Weighted clusters for the spin-1/2 Heisenberg model in a field on the bilayer triangular lattice, J = (1, 1), h = 2.5

Spins 1/2 sit on the infinite bilayer triangular lattice. Its 2D cell has two sites (A1, A2), and A1(1,0) is A1 shifted by (1,0) cells. Each cell's seven bonds form two symmetry classes:
class 1, J₁ = 1: A1–A1(1,0), A1–A1(0,1), A1–A1(1,−1), A2–A2(1,0), A2–A2(0,1), A2–A2(1,−1) (in a layer, making separate nets)
class 2, J₂ = 1: A1–A2 (rungs, making dimers)
H = Σ J Sᵢ·Sⱼ − h Σ Sᶻᵢ counts each bond once, with h = 2.5 and ħ = 1. Bound the ground-state energy per site, e.

Bounds are rounded outwards (lower ones down, upper ones up). Unless stated otherwise, gaps and percentages come from the printed numbers.

Let c₁, c₂ be the means of ⟨S·S⟩ over each class and m that of ⟨Sᶻ⟩ over the sites. Then e = 3c₁ + 0.5 c₂ − 2.5 m. Let each bond take the field (5/14)|J| from each end. One bond splits by its total Sᶻ, with levels −0.75, 0.25, −3/28, 17/28. Term by term, e ≥ −(7/2) × 0.75 = −2.6250.

Any state bounds e from above. These repeat a unit along the given cell vectors, perhaps with commuting or disjoint gates on top, so that interval arithmetic can evaluate them on the infinite lattice.
optimized unit | repeated by | e ≤
six unentangled spins | (1,1) (1,−2) | −0.7840
six spins with 21 commuting gates exp(−iθSᶻSᶻ), one a bond, in local axes | (1,1) (1,−2) | −0.8677
one 16-site and one 2-site cluster | (3,0) (0,3) | −0.8506
one 16-site and one 8-site cluster joined by four 4-site and two 3-site gates | (3,0) (2,−4) | −0.8779

For Anderson's cluster bound, spread one cell's total couplings, 6 for c₁, 1 for c₂ and −5 for m, over the matching terms in a cluster, to make an operator W. Averaged over its symmetry copies, ⟨W⟩ = 2e in the ground state, so e ≥ λ/2 for its lowest eigenvalue λ. The weights can be tuned, and other terms added with weights that cancel over equivalent places, since neither changes that average. These are six of 42 clusters tried with tuned weights, each the best trade-off of bound and simplicity in its size range, except V, picked as a weaker contrast:
I, a class-1 bond with three of its ten neighbours: A1, A1(1,0), A2, A1(0,1), A1(1,−1)
II, A1 with six of its seven neighbours: A1, A1(−1,0), A1(0,−1), A1(−1,1), A1(0,1), A1(1,−1), A2
III, A1 with its seven neighbours and one further site: A1, A1(−1,0), A1(0,−1), A1(−1,1), A1(1,0), A1(0,1), A1(1,−1), A2, A2(−1,0)
IV, a class-1 bond with its ten neighbours: A1, A1(1,0), A1(0,1), A1(1,−1), A2, A2(1,0), A1(−1,0), A1(2,0), A1(0,−1), A1(1,1), A1(−1,1), A1(2,−1)
V, a class-1 triangle with six of its twelve neighbours and three further sites: A1, A1(1,0), A1(0,1), A1(1,1), A1(1,−1), A1(−1,1), A2, A2(1,0), A2(0,1), A2(1,1), A2(1,−1), A2(−1,1)
VI, a class-2 bond with its twelve neighbours: A1, A2, A1(1,0), A1(−1,0), A1(0,1), A1(0,−1), A2(1,0), A2(−1,0), A2(0,1), A2(0,−1), A1(1,−1), A1(−1,1), A2(1,−1), A2(−1,1)

The table has certified lower bounds on e, with the number of free weights in brackets. The gap is from a row's best bound to the best trial state's energy, relative to that energy's magnitude, 0.8779.
cluster | sites | bonds by class | equal weights | tuned weights | added pair terms | added three-site terms | gap | seconds
I | 5 | 5+1 | −1.4034 | −1.1635 (5) | −1.1484 (11) | −1.0867 (21) | 24% | 0.1
II | 7 | 9+1 | −1.3770 | −1.0544 (8) | −1.0509 (24) | −1.0241 (75) | 17% | 0.5
III | 9 | 13+2 | −1.2259 | −1.0107 (14) | −0.9997 (48) | −0.9695 (188) | 10% | 5
IV | 12 | 20+2 | −1.1976 | −0.9859 (10) | −0.9708 (40) | −0.9468 (193) | 7.8% | 45
V | 12 | 18+6 | −1.0753 | −0.9990 (3) | −0.9956 (9) | −0.9764 (37) | 11% | 4
VI | 14 | 24+7 | −1.0495 | −0.9658 (3) | −0.9607 (9) | not run | 9.4% | 5
On IV, tuned weights close 66% of the gap from −1.1976, added pair terms 4.7% and added three-site terms 7.5%.

Number the sites of VI from 1 to 14. Each row's terms share its weight evenly.
for | terms | equal weight | mean in a ground state of that W | tuned weight
c₁ | 1–3, 1–4, 1–5, 1–6, 1–11, 1–12, 2–7, 2–8, 2–9, 2–10, 2–13, 2–14 | 3 | −0.085 | 4.21
c₁ | 3–5, 3–11, 4–6, 4–12, 5–12, 6–11, 7–9, 7–13, 8–10, 8–14, 9–14, 10–13 | 3 | −0.287 | 1.79
c₂ | 1–2 | 1/7 | −0.493 | 0.48
c₂ | 3–7, 4–8, 5–9, 6–10, 11–13, 12–14 | 6/7 | −0.231 | 0.52
m | 1, 2 | −5/7 | 0.056 | −2.09
m | 3, 4, 5, 6, 7, 8, 9, 10, 11, 12, 13, 14 | −30/7 | 0.157 | −2.91
Equal weights let c₁ be −0.287 on 3–5 but −0.085 on the equivalent 1–3. Tuning gives these two terms the weights 0.15 and 0.35, and both means become −0.142 in a mixture of the tuned W's lowest states. For total Sᶻ = 0, 1, 2, 3, 4, W's lowest levels are −1.7886, −1.9267, −1.9316, −1.9316, −1.8683, and no other sector goes below the least of them. With these rounded weights, interval Cholesky factorization proves W ≥ −1.9317, so e ≥ −0.9659. The table's −0.9658 comes from a separate certificate, with the weights tuned to seven decimals.

That optimum still tells apart operators that the lattice makes equivalent. Added terms equalize the sets (a), (b) and (c) in turn, each the best of up to four tried, using three of the six further free weights.
set | added terms | mean just before its turn | weight
(a) | Sᶻ₁Sᶻ₇, Sᶻ₁Sᶻ₈, Sᶻ₁Sᶻ₉, Sᶻ₁Sᶻ₁₀, Sᶻ₁Sᶻ₁₃, Sᶻ₁Sᶻ₁₄, Sᶻ₂Sᶻ₃, Sᶻ₂Sᶻ₄, Sᶻ₂Sᶻ₅, Sᶻ₂Sᶻ₆, Sᶻ₂Sᶻ₁₁, Sᶻ₂Sᶻ₁₂ | 0.068 | 0.33
(a) | Sᶻ₃Sᶻ₉, Sᶻ₃Sᶻ₁₃, Sᶻ₄Sᶻ₁₀, Sᶻ₄Sᶻ₁₄, Sᶻ₅Sᶻ₇, Sᶻ₅Sᶻ₁₄, Sᶻ₆Sᶻ₈, Sᶻ₆Sᶻ₁₃, Sᶻ₇Sᶻ₁₁, Sᶻ₁₀Sᶻ₁₁, Sᶻ₈Sᶻ₁₂, Sᶻ₉Sᶻ₁₂ | −0.003 | −0.33
(b) | Sᶻ₁Sᶻ₃, Sᶻ₁Sᶻ₅, Sᶻ₁Sᶻ₁₁, Sᶻ₂Sᶻ₇, Sᶻ₂Sᶻ₉, Sᶻ₂Sᶻ₁₃, Sᶻ₁Sᶻ₄, Sᶻ₁Sᶻ₆, Sᶻ₂Sᶻ₈, Sᶻ₂Sᶻ₁₀, Sᶻ₁Sᶻ₁₂, Sᶻ₂Sᶻ₁₄ | −0.027 | 0.36
(b) | Sᶻ₄Sᶻ₆, Sᶻ₄Sᶻ₁₂, Sᶻ₃Sᶻ₅, Sᶻ₆Sᶻ₁₁, Sᶻ₈Sᶻ₁₀, Sᶻ₈Sᶻ₁₄, Sᶻ₇Sᶻ₉, Sᶻ₁₀Sᶻ₁₃, Sᶻ₃Sᶻ₁₁, Sᶻ₅Sᶻ₁₂, Sᶻ₇Sᶻ₁₃, Sᶻ₉Sᶻ₁₄ | −0.044 | −0.36
(c) | SˣSˣ + SʸSʸ on 1–7, 1–8, 1–9, 1–10, 1–13, 1–14, 2–3, 2–4, 2–5, 2–6, 2–11, 2–12 | 0.056 | −0.25
(c) | SˣSˣ + SʸSʸ on 3–9, 3–13, 4–10, 4–14, 5–7, 5–14, 6–8, 6–13, 7–11, 8–12, 9–12, 10–11 | 0.072 | 0.25
The six earlier weights are now 4.04, 1.96, 0.49, 0.51, −2.01, −2.99. With this rounding, W ≥ −1.9225, so e ≥ −0.9613, a gain of 0.0046. With unrounded weights, the three steps bring 53%, 25% and 22% of the gain. The table's −0.9607 comes from a separate certificate, with all nine free weights tuned to seven decimals.

The best lower bound is the table's entry for IV with added three-site terms, whose certificate isn't printed. So −0.9468 ≤ e ≤ −0.8779, which is 0.0939 to 0.1628 below the unentangled state's −0.7840. Diagonalizing 16 sites with periods (3,−2) (1,2) gives an uncertified −0.8265, which the upper bound rules out for the infinite lattice.
uncertified mean | optimum of cluster IV | best trial state | difference × coefficient in e
c₁ | −0.1213 | −0.0925 | 0.0864
c₂ | −0.2691 | −0.2389 | 0.0151
m | 0.1793 | 0.1924 | −0.0328
The last column adds up to 0.0687, which differs from cluster IV's gap of 0.0689 owing to rounding.

Retuning cluster IV, without added terms, at other values of h gives these bounds, beside its uncertified means:
h | e ≥ | c₁ | c₂ | m
1 | −0.7982 | −0.17 | −0.40 | 0.07
1.5 | −0.8439 | −0.17 | −0.38 | 0.10
2 | −0.9052 | −0.15 | −0.34 | 0.14
3 | −1.0854 | −0.10 | −0.25 | 0.22
3.5 | −1.2033 | −0.08 | −0.21 | 0.25
4.5 | −1.4924 | 0.01 | −0.07 | 0.33
Used as a trial state at another h, the original ground state has energy e + (−m)(h − 2.5), which can't be below that row's bound. Since e ≤ −0.8779, h = 4.5 gives m ≤ (−1.4924 + 0.8779)/(−2) ≤ 0.308 and h = 1 gives m ≥ (−0.7982 + 0.8779)/1.5 ≥ 0.053.